Glauber dynamics of the Ising ferromagnet on the honeycomb lattice with a site on every edge

Every site of the honeycomb lattice with a site on every edge (each corner site has 3 neighbours; each edge site has 2 neighbours) has a spin + or −. A configuration's weight has a factor 4 per bond with equal spins. At rate 1 each site is redrawn given the rest. Bound the generator's least nonzero decay rate Δ, for all large periodic systems whose sides are multiples of 6 cells.

All bounds and ranges are rounded outwards (lower limits down, upper ones up). The percentage width comes from the printed bounds.

Dobrushin's bound. A one-site difference between two coupled copies heals at rate 1. It spreads to a neighbour no faster than its influence, the total variation by which it changes that neighbour's law. So Δ ≥ 1 − Σ influence. Throughout, outside neighbours are treated as independent, even if shared or adjacent, which only adds cases. A site's law, as one neighbour (the partner) changes, with one row for each value of its odds:
other neighbours | odds +:− without the partner | P(+) if the partner is +, − | influence
corner site:
++ | 16:1 | 64/65, 4/5 | 12/65
+− | 1:1 | 4/5, 1/5 | 3/5
−− | 1:16 | 1/5, 1/65 | 12/65
edge site:
+ | 4:1 | 16/17, 1/2 | 15/34
− | 1:4 | 1/2, 1/17 | 15/34
Here 1 − max(3·15/34, 2·3/5) is −11/34, so it fails.

Pairs. Minus the generator is a sum H of projectors hₓ = 1 − (conditional average over site x), which commute unless adjacent, so H² ≥ H + Σ{h,h′} over bonds. Also {h,h′} ≥ −c(th + h′/t) for any t > 0, with c the two sites' maximal correlation given the rest. The largest distinct values:
their odds without each other | joint weights | c²
16:1, 4:1 | [[64,4], [1,1]] | 60²/(68·2·65·5) = 18/221
1:1, 4:1 | [[16,1], [4,4]] | 60²/(17·8·20·5) = 9/34
So c ≤ 0.5145. Then weighting corner and edge sites 5:4 multiplies each term by the neighbour's weight over the site's, and 1 − max((12/5)·0.5145, (5/2)·0.5145) is about −0.29, so it fails.

Clusters. A semidefinite program shares the products in H² among the bonds and the connected sets of k sites, so that each set's Σb{h,h′} + Σah is ≥ 0 for every boundary. Then Δ ≥ 1 − Σa, summed over the sets that contain a site.
k | shapes | boundary cases | Δ ≥ (each a constant) | Δ ≥ (each a depends on the neighbours) | unknowns in the latter | seconds
2 | 1 | 6 | fails (≈ −0.26) | fails (≈ −0.098) | 10 | 0.01
3 | 2 | 18 | fails (≈ −0.098) | fails (≈ −0.021) | 33 | 0.03
4 | 2 | 22 | 0.00242 | 0.00242 | 48 | 0.1
5 | 3 | 37 | 0.00699 | 0.00734 | 80 | 1
Without the positive products of non-neighbours, k = 5 gives none.

Upper bound. Δ ≤ ⟨H²⟩/⟨H⟩ for any test function. Take Σεₓuₓ, with u = 1, −1 on +, − and ε of one sign, of size 3:2 on corner and edge sites. With dₓ = hₓuₓ, the ratio is 1 + 2Σ_bonds Re(ε*ε′)⟨dd′⟩/Σ_sites |ε|²⟨d²⟩. Each average lies between its extremes over all boundary conditions of a surrounding patch:
patch | ⟨d²⟩ corner | ⟨d²⟩ edge | ⟨dd′⟩ | Δ ≤
5 sites (0.01 s) | 0.197 to 0.419 | 0.312 to 0.71 | −0.185 to −0.087 | 0.611
10 sites (0.02 s) | 0.239 to 0.397 | 0.365 to 0.607 | −0.176 to −0.103 | 0.487
14 sites (0.04 s) | 0.267 to 0.369 | 0.384 to 0.576 | −0.17 to −0.114 | 0.395
20 sites (0.8 s) | 0.278 to 0.363 | 0.411 to 0.539 | −0.163 to −0.123 | 0.319
Per cell, the last is 1 + (−72·0.123)/(18·0.363 + 12·0.539). So 0.00734 ≤ Δ ≤ 0.319, a width of 98% of the upper bound.